Free energy of equilibrium polymers with rings on the square lattice

Each edge of the infinite square lattice is empty (0) or carries a bond (1). A vertex has Boltzmann weight 3 with no bond; 2 with one bond or two bonds at a right angle; 1 with two bonds in line; and is otherwise forbidden. Bound κ = lim Z^(1/N), where Z sums these weights on a rectangle of N vertices, with the outgoing edges free. The free energy per vertex is −kT ln κ.

Bounds are rounded outwards (lower ones down, upper ones up). Gaps and percentages come from the printed numbers.

Let λₙ and μₙ be the growth factors of Z per row on an open strip and on a cylinder, with rows of n vertices. Building Z column by column instead uses a matrix S that is symmetric, because the weights are mirror symmetric. Rayleigh's principle for S, with half of a strip as trial vector, gives κ^(n−m) ≥ λₙ/λₘ for even m < n, and tr Sⁿ gives κⁿ ≤ μₙ for even n (Calkin–Wilf).

Each growth factor is the top eigenvalue of a transfer matrix T, in which a row stands for the n edges that lead to the next. Rows equivalent under spatial symmetry form one class. Entry (i, j) sums the weights of all rows of class j that can follow one of class i. Rows that are forbidden, or that nothing can follow, are left out.

With no vertices a row is one free edge, so λ₀ = 2.
Strip of 1, on 0, 1: T = [8 6; 6 1], so λ₁ = (9 + √193)/2 ≈ 11.446.
Strip of 2, on 00, 01, 11: T = [34 52 20; 26 25 4; 20 8 1] has the characteristic factor x³ − 60x² − 875x + 3270, so λ₂ ≈ 71.585.
Cylinder of 2, joined both ways round, on 00, 01, 11: T = [18 28 12; 14 15 2; 12 4 1] has the characteristic factor x³ − 34x² − 241x + 1082, so μ₂ ≈ 39.418.
Strip of 3, on 000, 001, 010, 011, 101, 111: T = [144 220 110 168 84 64; 110 105 84 80 16 12; 110 168 25 40 64 16; 84 80 20 21 12 4; 84 32 64 24 3 2; 64 24 16 8 2 1] maps (29, 17, 17, 10, 10, 6) to (12690, 7435, 7607, 4490, 4350, 2642), so 4350/10 ≤ λ₃ ≤ 4490/10. Numerically, λ₃ ≈ 440.00.
Cylinder of 3, on 000, 001, 011, 111: T = [76 174 132 32; 58 101 52 8; 44 52 19 2; 32 24 6 1] maps (34, 20, 12, 7) to (7872, 4672, 2778, 1647), so 2778/12 ≤ μ₃ ≤ 1647/7. Numerically, μ₃ ≈ 232.47.
Strip of 4, on 0000, 0001, 0010, 0011, 0101, 0110, 0111, 1001, 1011, 1111: T = [610 932 932 712 712 356 544 356 544 208; 466 445 712 340 340 272 260 68 104 40; 466 712 461 356 352 80 124 272 272 48; 356 340 356 229 116 64 64 52 56 12; 356 340 352 116 223 60 58 52 52 8; 356 544 160 128 120 25 40 208 96 16; 272 260 124 64 58 20 21 40 20 4; 356 136 544 104 104 208 80 13 20 8; 272 104 272 56 52 48 20 10 11 2; 208 80 96 24 16 16 8 8 4 1] maps (48, 28, 29, 17, 17, 17, 10, 17, 10, 6) to (130844, 76696, 77941, 46041, 45631, 46593, 27460, 45013, 27000, 16222), so 45013/17 ≤ λ₄ ≤ 27460/10. Numerically, λ₄ ≈ 2713.4.
Cylinder of 4, on 0000, 0001, 0011, 0101, 0111, 1111: T = [322 984 752 376 576 112; 246 619 372 186 208 24; 188 372 189 64 68 8; 188 372 128 121 60 4; 144 208 68 30 23 2; 112 96 32 8 8 1] maps (47, 28, 17, 17, 10, 6) to (68294, 40604, 24281, 24109, 14500, 8718), so 24109/17 ≤ μ₄ ≤ 68294/47. Numerically, μ₄ ≈ 1445.3.

Each eigenvalue lies between a Rayleigh quotient and the largest ratio (Tv)ᵢ/vᵢ of a positive vector (Collatz–Wielandt), and what follows uses those enclosures unrounded, or the exact values. The table skips some odd n, takes the best m, and gives the least gap so far in ln κ over the estimated entropy, Δ ≈ 1.06 per vertex.
n | m | κ ≥ | κ ≤ | gap/Δ | time
1 | 0 | 5.7231 | – | – | <0.01 s
2 | 0 | 5.9826 | 6.2784 | 4.6% | <0.01 s
3 | 2 | 6.1465 | – | 2.0% | <0.01 s
4 | 2 | 6.1566 | 6.1658 | 0.14% | <0.01 s
5 | 4 | 6.1629 | – | 0.044% | <0.01 s
6 | 4 | 6.16336 | 6.16368 | 0.0049% | <0.01 s
8 | 6 | 6.163612 | 6.163624 | 0.00018% | <0.01 s
10 | 8 | 6.16362148 | 6.16362188 | 6.1×10⁻⁶% | 0.01 s
12 | 10 | 6.163621815 | 6.163621830 | 2.3×10⁻⁷% | 0.05 s

Parity matters here: λ₂/λ₁ = 6.254 exceeds κ and μ₃^(1/3) = 6.149 is below κ. In ln κ, the row n = 4 lies 0.11% of Δ below the best lower bound and 0.033% above the best upper one, whereas the naive λ₄^(1/4) = 7.217 lies 15% above the upper.

Altogether 1.8186645617 ≤ ln κ ≤ 1.8186645642. Averaging each vertex weight independently, like Pauling, gives κ ≈ 4 × 21/16 = 5.2500, whose logarithm lies 15% of Δ below the lower bound.